A sum of squares for a cluster–Ising model on a graph of five sites and six bonds

Each site has a spin ½ with Pauli matrices X, Y, Z, and a string is a product of these. Enclose the lowest eigenvalue E₀ of
  (a) H = −X₁Z₂Z₃ − Z₁X₂Z₃Z₄ − Z₁Z₂X₃Z₄Z₅ − Z₂Z₃X₄ − Z₃X₅ + Y₁Y₂ + Y₁Y₃ + Y₂Y₃ + Y₂Y₄ + Y₃Y₄ + Y₃Y₅
  (b) H = −4X₁Z₂Z₃ − 4Z₁X₂Z₃Z₄ − 3Z₁Z₂X₃Z₄Z₅ − 4Z₂Z₃X₄ − Z₃X₅ + 2Z₁Z₂ + Z₁Z₃ − 2Z₂Z₃ + 2Z₂Z₄ + Z₃Z₄ − 2Z₃Z₅

Bounds are rounded outwards (lower ones down, upper ones up). Unless stated otherwise, percentages come from the rounded numbers as printed.

(a) Giving each term its own lowest eigenvalue, E₀ ≥ −11. The aim is to write the energy as a constant plus squares A†A, whose means cannot be negative. H is unchanged by the site permutation (1 4). Average the ground state over the group that this generates, and write ≃ between operators that then have equal means. Then H ≃ −2X₁Z₂Z₃ − Z₁X₂Z₃Z₄ − Z₁Z₂X₃Z₄Z₅ − Z₃X₅ + 2Y₁Y₂ + 2Y₁Y₃ + Y₂Y₃ + Y₃Y₅. In A†A, two strings with real coefficients leave a cross term only if they commute, and a relative factor i reverses that. Take
  A₁ = 4 − 3Z₂Z₃X₄ + 2Y₁Y₂ + 2Y₁Y₃ + iY₂X₃X₅
    A₁†A₁ = 34 − 24Z₂Z₃X₄ + 16Y₁Y₂ + 16Y₁Y₃ + 8Y₂Y₃ + 4Y₁Y₂Z₃X₅ ≃ 34 − 24X₁Z₂Z₃ + 16Y₁Y₂ + 16Y₁Y₃ + 8Y₂Y₃ + 4Y₁Y₂Z₃X₅
  A₂ = 2 − 2Z₃X₅ + 2Y₁Y₃ + 2Y₂Y₃ − iY₂X₃X₅
    A₂†A₂ = 17 − 12Z₃X₅ + 8Y₁Y₃ + 4Y₂Y₃ + 8Y₁Y₂ − 4Y₁Y₂Z₃X₅
  A₃ = 3 − 2Z₁X₂Z₃Z₄ + 2Y₃Y₅
    A₃² = 17 − 12Z₁X₂Z₃Z₄ + 12Y₃Y₅
Let W = A₁†A₁ + A₂†A₂ + A₃², and compare it with the energy term by term:
operator | coefficient in W | in 12H
X₁Z₂Z₃ | −24 | −24
Z₁X₂Z₃Z₄ | −12 | −12
Z₁Z₂X₃Z₄Z₅ | 0 | −12
Z₃X₅ | −12 | −12
Y₁Y₂ | 16 + 8 = 24 | 24
Y₁Y₃ | 16 + 8 = 24 | 24
Y₂Y₃ | 8 + 4 = 12 | 12
Y₃Y₅ | 12 | 12
Y₁Y₂Z₃X₅ | 4 − 4 = 0 | 0
1 | 34 + 17 + 17 = 68 | 0
So 12H ≃ W − 68 − 12Z₁Z₂X₃Z₄Z₅. As ⟨W⟩ ≥ 0 and no string's mean exceeds 1 in size, E₀ ≥ (−68 − 12)/12 = −20/3 ≥ −6.6667.

For an upper bound, start from the state with Y₁Y₂ = −1, X₁Z₂Z₃ = Z₁X₂Z₃Z₄ = Z₃X₅ = Z₁Z₂X₃Z₄Z₅ = 1. With c = cos θ and s = sin θ, U = exp(iθG/2) has U†PU = cP + i·sPG if P anticommutes with G. Apply U in turn for
  G = X₁X₂Z₃Y₄, c₁ = 21/29, s₁ = −20/29
  G = Y₁X₂Z₃X₄, c₂ = 21/29, s₂ = 20/29
  G = Z₁X₂X₃Z₄Y₅, c₃ = 12/13, s₃ = −5/13
  G = X₃Y₄X₅, c₄ = 12/13, s₄ = −5/13
Only products of the fixed strings have nonzero means in the starting state, so ⟨X₁Z₂Z₃⟩ = c₁c₃c₄ = 3024/4901, ⟨Z₁X₂Z₃Z₄⟩ = c₃ = 12/13, ⟨Z₁Z₂X₃Z₄Z₅⟩ = 1, ⟨Z₂Z₃X₄⟩ = s₂c₃ = 240/377, ⟨Z₃X₅⟩ = c₄ = 12/13, ⟨Y₁Y₂⟩ = −c₂ = −21/29, ⟨Y₁Y₃⟩ = −s₁c₂s₄ = −2100/10933, ⟨Y₂Y₃⟩ = s₁s₄ = 100/377, ⟨Y₂Y₄⟩ = s₁ = −20/29, ⟨Y₃Y₄⟩ = s₄ = −5/13, ⟨Y₃Y₅⟩ = s₃ = −5/13. This gives ⟨H⟩ = −3024/4901 − 12/13 − 1 − 240/377 − 12/13 − 21/29 − 2100/10933 + 100/377 − 20/29 − 5/13 − 5/13 ≤ −6.2096.

Hence −6.6667 ≤ E₀ ≤ −6.2096, a gap of 7.4% of the trial energy's depth below the spectrum's mean (at 0). Numerically (uncertified) E₀ ≈ −6.3735, so the lower bound has 64% of the slack. Of the unrounded lower bound's slack in the ground state, in shares rounded to add up, the squares in turn hold 40%, 31%, 29%, and the leftover terms 0%.

(b) Term by term, E₀ ≥ −26. Average as before. Then H ≃ −8X₁Z₂Z₃ − 4Z₁X₂Z₃Z₄ − 3Z₁Z₂X₃Z₄Z₅ − Z₃X₅ + 4Z₁Z₂ + 2Z₁Z₃ − 2Z₂Z₃ − 2Z₃Z₅. Take
  A₁ = 5X₁Z₂Z₃ − 4X₁Z₂X₅ − 4X₁Z₂Z₅
    A₁² = 57 − 40Z₃X₅ − 40Z₃Z₅
  A₂ = 4 − 3Z₁Z₂X₃Z₄Z₅ − 2Z₂Z₃ − Z₃Z₅
    A₂² = 30 − 24Z₁Z₂X₃Z₄Z₅ − 16Z₂Z₃ − 8Z₃Z₅ + 4Z₂Z₅
  A₃ = 10Z₂ + 4Z₄ − Z₅ − Z₂X₄ − 8iZ₁Y₂Z₃Z₄
    A₃†A₃ = 182 + 80Z₂Z₄ − 20Z₂Z₅ − 20X₄ − 160Z₁X₂Z₃Z₄ − 8Z₄Z₅ + 2Z₂X₄Z₅ ≃ 182 + 80Z₁Z₂ − 20Z₂Z₅ − 20X₁ − 160Z₁X₂Z₃Z₄ − 8Z₁Z₅ + 2X₁Z₂Z₅
  A₄ = Z₂ + 4Z₁ − 4iY₁Z₂Z₃ + X₁Z₂
    A₄†A₄ = 34 + 8Z₁Z₂ + 2X₁ − 32X₁Z₂Z₃ + 8Z₁Z₃
Let W = A₁² + 5A₂² + A₃†A₃ + 10A₄†A₄:
operator | in W | in 40H
X₁Z₂Z₃ | 10·(−32) = −320 | −320
Z₁X₂Z₃Z₄ | −160 | −160
Z₁Z₂X₃Z₄Z₅ | 5·(−24) = −120 | −120
Z₃X₅ | −40 | −40
Z₁Z₂ | 80 + 10·8 = 160 | 160
Z₁Z₃ | 10·8 = 80 | 80
Z₂Z₃ | 5·(−16) = −80 | −80
Z₃Z₅ | −40 + 5·(−8) = −80 | −80
Z₂Z₅ | 5·4 − 20 = 0 | 0
X₁ | −20 + 10·2 = 0 | 0
Z₁Z₅ | −8 | 0
X₁Z₂Z₅ | 2 | 0
1 | 57 + 5·30 + 182 + 10·34 = 729 | 0
So 40H ≃ W − 729 + 8Z₁Z₅ − 2X₁Z₂Z₅. Thus E₀ ≥ (−729 − 8 − 2)/40 = −18.475.

For an upper bound, start from the state with X₁Z₂Z₃ = Z₂Z₃X₄ = Z₁X₂Z₃Z₄ = Z₃X₅ = Z₁Z₂X₃Z₄Z₅ = 1. Apply U in turn for
  G = Y₅, c₁ = 15/17, s₁ = 8/17
  G = Z₁Y₂Z₄, c₂ = 24/25, s₂ = 7/25
  G = Z₃Y₄, c₃ = 24/25, s₃ = −7/25
  G = Y₁Z₃, c₄ = 24/25, s₄ = −7/25
Then ⟨X₁Z₂Z₃⟩ = c₄ = 24/25, ⟨Z₁X₂Z₃Z₄⟩ = c₂c₃c₄ = 13824/15625, ⟨Z₁Z₂X₃Z₄Z₅⟩ = c₁c₂ = 72/85, ⟨Z₂Z₃X₄⟩ = c₃ = 24/25, ⟨Z₃X₅⟩ = c₁ = 15/17, ⟨Z₁Z₂⟩ = s₄ = −7/25, ⟨Z₁Z₃⟩ = s₂s₄ = −49/625, ⟨Z₂Z₃⟩ = s₂ = 7/25, ⟨Z₂Z₄⟩ = s₃ = −7/25, ⟨Z₃Z₄⟩ = s₂s₃ = −49/625, ⟨Z₃Z₅⟩ = s₁ = 8/17. This gives ⟨H⟩ = −4·(24/25) − 4·(13824/15625) − 3·(72/85) − 4·(24/25) − 15/17 + 2·(−7/25) − 49/625 − 2·(7/25) + 2·(−7/25) − 49/625 − 2·(8/17) ≤ −17.4204.

Hence −18.475 ≤ E₀ ≤ −17.4204, a gap of 6.1% of the trial energy's depth below the spectrum's mean (at 0). Numerically E₀ ≈ −17.7502, so the lower bound has 69% of the slack. The squares hold 9%, 29%, 34%, 3%, and the leftover terms 25%.